Power iteration with two-sided bounds for hard-core bosons on a graph of six sites and six bonds

The bonds ⟨ij⟩ are 1–2, 2–3, 2–4, 2–5, 4–6, 5–6. N bosons, at most one to a site, have H = Σ [V nᵢnⱼ − t(bᵢ†bⱼ + bⱼ†bᵢ)]. Enclose the lowest eigenvalue E₀ for
  (a) N = 2; t = 3 on 1–2, 2–3, 1 on 2–4, 2–5 and 2 elsewhere; V = 2
  (b) N = 2; t = 1; V = 2
  (c) N = 2; t = 1; V = −2

Bounds are rounded outwards (lower ones down, upper ones up). Percentages come from the rounded numbers as printed.

(a) No off-diagonal element is positive, so by Perron–Frobenius some ground state is nonnegative and has every symmetry. Up to the site permutations (1 3) and (4 5), the amplitudes (with their weights) are ψ₁ on 110000 (2), ψ₂ on 101000 (1), ψ₃ on 100100 (4), ψ₄ on 100001 (2), ψ₅ on 010100 (2), ψ₆ on 010001 (1), ψ₇ on 000110 (1), ψ₈ on 000101 (2). The weight w counts the configurations that share an amplitude. H is symmetric for the squared norm Σ wψ², and ⟨H⟩ = Σ wψ(Hψ)/Σ wψ². On the amplitudes, H acts as
  (Hψ)₁ = 2ψ₁ − 3ψ₂ − 2ψ₃
  (Hψ)₂ = −6ψ₁
  (Hψ)₃ = −ψ₁ − 2ψ₄ − 3ψ₅
  (Hψ)₄ = −4ψ₃ − 3ψ₆
  (Hψ)₅ = −6ψ₃ + 2ψ₅ − 2ψ₆ − ψ₇
  (Hψ)₆ = −6ψ₄ − 4ψ₅ − 2ψ₈
  (Hψ)₇ = −2ψ₅ − 4ψ₈
  (Hψ)₈ = −ψ₆ − 2ψ₇ + 2ψ₈

For any positive ψ, E₀ lies between the least and the greatest ratio Hψ/ψ (Collatz–Wielandt), taken entry by entry. A well-chosen constant minus H amplifies the ground state. Apply 4 − H repeatedly, removing common factors. Each row gives valid bounds, rounded outwards, with the first entry that sets each, and the best are kept:
ψ | Hψ | least ratio | greatest ratio
(1, 1, 1, 1, 1, 1, 1, 1) | (−3, −6, −6, −7, −7, −12, −6, −1) | −12.0000 (ψ₆) | −1.0000 (ψ₈)
(7, 10, 10, 11, 11, 16, 10, 5) | (−36, −42, −62, −88, −80, −120, −42, −26) | −8.0000 (ψ₄) | −4.2000 (ψ₂)
(32, 41, 51, 66, 62, 92, 41, 23) | (−161, −192, −350, −480, −407, −690, −216, −128) | −7.5000 (ψ₆) | −4.6829 (ψ₂)
The last ψ has ⟨H⟩ = (−10304 − 7872 − 71400 − 63360 − 50468 − 63480 − 8856 − 5888)/(2048 + 1681 + 10404 + 8712 + 7688 + 8464 + 1681 + 1058) ≤ −6.7478.

Hence −7.5 ≤ E₀ ≤ −6.7478, a gap of 11% of the trial energy's depth below the best unsymmetrized configuration (at 0). Numerically (uncertified) E₀ ≈ −6.9106, so the lower bound has 78% of the slack.

(b) Now
  (Hψ)₁ = 2ψ₁ − ψ₂ − 2ψ₃
  (Hψ)₂ = −2ψ₁
  (Hψ)₃ = −ψ₁ − ψ₄ − ψ₅
  (Hψ)₄ = −2ψ₃ − ψ₆
  (Hψ)₅ = −2ψ₃ + 2ψ₅ − ψ₆ − ψ₇
  (Hψ)₆ = −2ψ₄ − 2ψ₅ − 2ψ₈
  (Hψ)₇ = −2ψ₅ − 2ψ₈
  (Hψ)₈ = −ψ₆ − ψ₇ + 2ψ₈

Apply 3 − H repeatedly:
ψ | Hψ | least ratio | greatest ratio
(1, 1, 1, 1, 1, 1, 1, 1) | (−1, −2, −3, −3, −2, −6, −4, 0) | −6.0000 (ψ₆) | 0.0000 (ψ₈)
(4, 5, 6, 6, 5, 9, 7, 3) | (−9, −8, −15, −21, −18, −28, −16, −10) | −3.6000 (ψ₅) | −1.6000 (ψ₂)
(21, 23, 33, 39, 33, 55, 37, 19) | (−47, −42, −93, −121, −92, −182, −104, −54) | −3.3091 (ψ₆) | −1.8260 (ψ₂)
(110, 111, 192, 238, 191, 347, 215, 111) | (−275, −220, −539, −731, −564, −1080, −604, −340) | −3.1124 (ψ₆) | −1.9819 (ψ₂)
The last ψ has ⟨H⟩ = −1642376/561503 ≤ −2.9249.

Hence −3.1124 ≤ E₀ ≤ −2.9249, a gap of 6.4% of the trial energy's depth below the best unsymmetrized configuration (at 0). Numerically E₀ ≈ −2.9480, so the lower bound has 88% of the slack.

(c) Now
  (Hψ)₁ = −2ψ₁ − ψ₂ − 2ψ₃
  (Hψ)₂ = −2ψ₁
  (Hψ)₃ = −ψ₁ − ψ₄ − ψ₅
  (Hψ)₄ = −2ψ₃ − ψ₆
  (Hψ)₅ = −2ψ₃ − 2ψ₅ − ψ₆ − ψ₇
  (Hψ)₆ = −2ψ₄ − 2ψ₅ − 2ψ₈
  (Hψ)₇ = −2ψ₅ − 2ψ₈
  (Hψ)₈ = −ψ₆ − ψ₇ − 2ψ₈

Apply −H repeatedly:
ψ | Hψ | least ratio | greatest ratio
(1, 1, 1, 1, 1, 1, 1, 1) | (−5, −2, −3, −3, −6, −6, −4, −4) | −6.0000 (ψ₅) | −2.0000 (ψ₂)
(5, 2, 3, 3, 6, 6, 4, 4) | (−18, −10, −14, −12, −28, −26, −20, −18) | −5.0000 (ψ₂) | −3.6000 (ψ₁)
(9, 5, 7, 6, 14, 13, 10, 9) | (−37, −18, −29, −27, −65, −58, −46, −41) | −4.6429 (ψ₅) | −3.6000 (ψ₂)
(37, 18, 29, 27, 65, 58, 46, 41) | (−150, −74, −129, −116, −292, −266, −212, −186) | −4.6087 (ψ₇) | −4.0540 (ψ₁)
(150, 74, 129, 116, 292, 266, 212, 186) | (−632, −300, −558, −524, −1320, −1188, −956, −850) | −4.5699 (ψ₈) | −4.0540 (ψ₂)
The last ψ has ⟨H⟩ = −2227056/499372 ≤ −4.4597.

Hence −4.5699 ≤ E₀ ≤ −4.4597, a gap of 4.5% of the trial energy's depth below the best unsymmetrized configuration (at −2). Numerically E₀ ≈ −4.4693, so the lower bound has 91% of the slack.